Concavity in a coupling for the quantum Fredrickson–Andersen model on a tetrahedron

The bonds ⟨ij⟩ are 1–2, 1–3, 1–4, 2–3, 2–4, 3–4. Each site is 0 or 1 (excited, at energy δ), and at least one is excited. A site flips with amplitude −g times its number of excited neighbours. Bound the lowest eigenvalue E(δ) over the whole range given, and at its midpoint the ground-state mean O of dH/dδ, which is the number of excited sites.
  (a) g = 1; 1 ≤ δ ≤ 3
  (b) g = 1; −7 ≤ δ ≤ −1
  (c) g = 1; −2 ≤ δ ≤ 4
  (d) g = 2; −1 ≤ δ ≤ 3

Bounds are rounded outwards (lower ones down, upper ones up). Percentages come from the rounded numbers as printed.

(a) No off-diagonal element is positive, so by Perron–Frobenius some ground state is nonnegative and has every symmetry. Up to the site permutations (1 2 3 4) and (1 2), the amplitudes (with their weights) are ψ₁ on 1000 (4), ψ₂ on 1100 (6), ψ₃ on 1110 (4), ψ₄ on 1111 (1). The weight w counts the configurations that share an amplitude. H is symmetric for the squared norm Σ wψ², and ⟨H⟩ = Σ wψ(Hψ)/Σ wψ². On the amplitudes, H acts as
  (Hψ)₁ = δψ₁ − 3ψ₂
  (Hψ)₂ = −2ψ₁ + 2δψ₂ − 4ψ₃
  (Hψ)₃ = −6ψ₂ + 3δψ₃ − 3ψ₄
  (Hψ)₄ = −12ψ₃ + 4δψ₄

For any positive ψ, the lowest level is a weighted average of the entry-by-entry ratios Hψ/ψ, as the overlap of ψ with that nonnegative ground state shows. So the least ratio is a lower bound (Barta). Barta's bound at the two ends:
  at δ = 1, ψ = (1, 2, 3, 4) gives Hψ = (−5, −10, −15, −20) and E ≥ −5
  at δ = 3, ψ = (1, 1, 1, 1) gives Hψ = (0, 0, 0, 0) and E ≥ 0
A minimum of linear functions is concave, so in between E lies above the chord through these bounds: E ≥ −7.5 + 2.5δ.

The trial state (6, 9, 11, 13) gives
  E ≤ [−648 − 3024 − 4092 − 1716 + (144 + 972 + 1452 + 676)δ]/(144 + 486 + 484 + 169) = (−9480 + 3244δ)/1283,
so −2.500 ≤ E(2) ≤ −2.33. The midpoint's ground state is a trial state at both ends, so E(midpoint ± s) ≤ E(midpoint) ± sO. Thus (2.33) ≤ O ≤ (−2.33 + 5), or 2.330 ≤ O ≤ 2.670. Numerically (uncertified) E(2) ≈ −2.333 and O ≈ 2.518, so the range is 14% of |O|.

(b) Now
  (Hψ)₁ = δψ₁ − 3ψ₂
  (Hψ)₂ = −2ψ₁ + 2δψ₂ − 4ψ₃
  (Hψ)₃ = −6ψ₂ + 3δψ₃ − 3ψ₄
  (Hψ)₄ = −12ψ₃ + 4δψ₄

Barta's bound at the two ends:
  at δ = −7, ψ = (1, 4, 17, 53) gives Hψ = (−19, −126, −540, −1688) and E ≥ −1688/53 ≥ −31.85
  at δ = −1, ψ = (3, 10, 21, 36) gives Hψ = (−33, −110, −231, −396) and E ≥ −11
The chord gives E ≥ −7.525 + 3.475δ.

The trial state (0, 1, 3, 7) gives
  E ≤ [−72 − 324 − 252 + (12 + 108 + 196)δ]/(6 + 36 + 49) = (−648 + 316δ)/91,
so −21.425 ≤ E(−4) ≤ −21.01. The ends then give (−11 + 21.01)/3 ≤ O ≤ (−21.01 + 31.85)/3, or 3.336 ≤ O ≤ 3.614. Numerically E(−4) ≈ −21.038 and O ≈ 3.491, so the range is 8.0% of |O|.

(c) Now
  (Hψ)₁ = δψ₁ − 3ψ₂
  (Hψ)₂ = −2ψ₁ + 2δψ₂ − 4ψ₃
  (Hψ)₃ = −6ψ₂ + 3δψ₃ − 3ψ₄
  (Hψ)₄ = −12ψ₃ + 4δψ₄

Barta's bound at the two ends:
  at δ = −2, ψ = (3, 10, 24, 46) gives Hψ = (−36, −142, −342, −656) and E ≥ −328/23 ≥ −14.27
  at δ = 4, ψ = (59, 41, 33, 29) gives Hψ = (113, 78, 63, 68) and E ≥ 78/41 ≥ 1.90
The chord gives E ≥ −8.88 + 2.695δ.

The trial state (1, 2, 3, 4) gives
  E ≤ [−24 − 168 − 288 − 144 + (4 + 48 + 108 + 64)δ]/(4 + 24 + 36 + 16) = (−624 + 224δ)/80,
so −6.185 ≤ E(1) ≤ −5. The ends then give (1.9 + 5)/3 ≤ O ≤ (−5 + 14.27)/3, or 2.300 ≤ O ≤ 3.090. Numerically E(1) ≈ −5.000 and O ≈ 2.800, so the range is 28% of |O|.

(d) Now
  (Hψ)₁ = δψ₁ − 6ψ₂
  (Hψ)₂ = −4ψ₁ + 2δψ₂ − 8ψ₃
  (Hψ)₃ = −12ψ₂ + 3δψ₃ − 6ψ₄
  (Hψ)₄ = −24ψ₃ + 4δψ₄

Barta's bound at the two ends:
  at δ = −1, ψ = (6, 17, 33, 53) gives Hψ = (−108, −322, −621, −1004) and E ≥ −1004/53 ≥ −18.95
  at δ = 3, ψ = (14, 24, 33, 41) gives Hψ = (−102, −176, −237, −300) and E ≥ −22/3 ≥ −7.34
The chord gives E ≥ −16.0475 + 2.9025δ.

The trial state (2, 5, 8, 11) gives
  E ≤ [−240 − 2160 − 4032 − 2112 + (16 + 300 + 768 + 484)δ]/(16 + 150 + 256 + 121) = (−8544 + 1568δ)/543,
so −13.145 ≤ E(1) ≤ −12.84. The ends then give (−7.34 + 12.84)/2 ≤ O ≤ (−12.84 + 18.95)/2, or 2.750 ≤ O ≤ 3.055. Numerically E(1) ≈ −12.857 and O ≈ 2.911, so the range is 10% of |O|.